Rydberg blockade on a 20-site patch of the maple-leaf lattice, at detuning Δ = 1

20 atoms sit on a triangular grid of spacing 1 (dots are empty):
 .   .   1   2   .
   .   3   .   4
 .   5   6   7   8
   9  10  11  12
13  14   .  15  16
  17  18  19  20
A radius of 1.3 blockades 37 pairs. No such pair may be doubly excited. In units of half the Rabi frequency, H = −Σ σˣᵢ − Δk on the allowed configurations, where k counts excited atoms and Δ = 1. Bound the lowest energy E₀.

Bounds, including those on Hψ/ψ, ⟨k⟩ and the cliques' levels, are rounded outwards (lower ones down, upper ones up). Widths come from the printed bounds.

Keeping the blockade only inside the cliques {1,2}, {3,6}, {4,7,8}, {5,9,10}, {11,12}, {13,14,17}, {15,16,20}, {18,19} enlarges the space, which can only lower the energy. Each clique is then a superatom whose drive grows as √size, with lowest level −(1 + √(1 + 4×3))/2 > −2.303 and −(1 + √(1 + 4×2))/2 = −2, so E₀ ≥ −4×2.303 − 4×2 = −17.212.

Off-diagonal elements are ≤ 0, so E₀ ≥ min Hψ/ψ for any ψ > 0 (Barta). The N(k) configurations with k excitations leave at most F(k) atoms free to be excited. Take ψ = 0.86ᵏ. Then Hψ/ψ (last column) is lowest for an excited set that leaves the most free:
k | N | such a set | its free atoms | F | −k/0.86 − k − 0.86F ≥
0 | 1 | {} | {1…20} | 20 | −17.2
1 | 20 | {1} | {4…20} | 17 | −16.79
2 | 153 | {1,4} | {5,6,9…20} | 14 | −16.37
3 | 569 | {1,13,18} | {4…8,10,11,12,15,16,20} | 11 | −15.95
4 | 1079 | {2,8,16,19} | {3,5,6,9,10,11,13,14,17} | 9 | −16.4
5 | 1000 | {2,3,8,11,16} | {9,13,14,17,18,19} | 6 | −15.98
6 | 401 | {2,3,8,11,16,19} | {9,13,14,17} | 4 | −16.42
7 | 55 | {2,3,8,9,11,16,17} | {19} | 1 | −16
8 | 1 | {2,3,8,9,11,16,17,19} | {} | 0 | −17.31
So this ψ gives E₀ ≥ −17.31. From above, ψ = 0.8ᵏ weights the rows by N×0.64ᵏ ≈ 1, 12.8, 62.7, 149, 181, 107, 27.6, 2.42, 0.0281. The unrounded weights give ⟨k⟩ ≥ 3.729, so E₀ ≤ −(1 + 2/0.8)⟨k⟩ ≤ −13.05.

Now let ψ be any function of k. Barta gives E₀ ≥ −16.2 if every ratio r(k) = ψ(k+1)/ψ(k) has F(k)r(k) ≤ 16.2 − k − k/r(k−1). Rounding each down:
  r(0) = 16.2/20 → 0.81
  r(1) = (16.2 − 1 − 1/0.81)/17 → 0.8214
  r(2) = (16.2 − 2 − 2/0.8214)/14 → 0.8403
  r(3) = (16.2 − 3 − 3/0.8403)/11 → 0.8754
  r(4) = (16.2 − 4 − 4/0.8754)/9 → 0.8478
  r(5) = (16.2 − 5 − 5/0.8478)/6 → 0.8837
  r(6) = (16.2 − 6 − 6/0.8837)/4 → 0.8525
  r(7) = (16.2 − 7 − 7/0.8525)/1 → 0.9888
and finally 16.2 − 8 − 8/0.9888 ≈ 0.11 ≥ 0. This is a tridiagonal eigenproblem with squared off-diagonals (k+1)F(k) = 20, 34, 42, 44, 45, 36, 28, 8. Rayleigh's upper bound replaces F(k) by its mean (k+1)N(k+1)/N(k), giving 20, 2²×153/20 ≈ 30.6, 3²×569/153 ≈ 33.5, 4²×1079/569 ≈ 30.3, 5²×1000/1079 ≈ 23.2, 6²×401/1000 ≈ 14.4, 7²×55/401 ≈ 6.72, 8²×1/55 ≈ 1.16.

Barta's and Rayleigh's bounds, each optimized separately, with parameters counted after symmetry and widths relative to the 5.6357 that driving provably gains below −8:
  ψ(k), from the two tridiagonal eigenvalues (8 parameters): [−16.1985, −13.1061], 55%
  a factor per excited atom (20 parameters, 0.1 s): [−16.1693, −13.5202], 47%
  × a function of k (27 parameters, 0.1 s): [−15.3582, −13.5383], 32%
  × a factor per free atom (47 parameters, 1 s): [−14.0890, −13.6169], 8.4%
  × pair factors at distance 2 in the blockade graph (82 parameters, 5 s): [−13.9590, −13.6208], 6.0%
  eigenvector (all 3279 configurations): [−13.6358, −13.6357]

Elsewhere ψ(k) gives [−4.31, −4.06] at Δ = −4, [−11.89, −9.87] at Δ = 0, [−21.59, −17.73] at Δ = 2 and [−160.41, −160.05] at Δ = 20. For large Δ the ends approach −8Δ − 8/Δ and −8Δ − 1.16/Δ.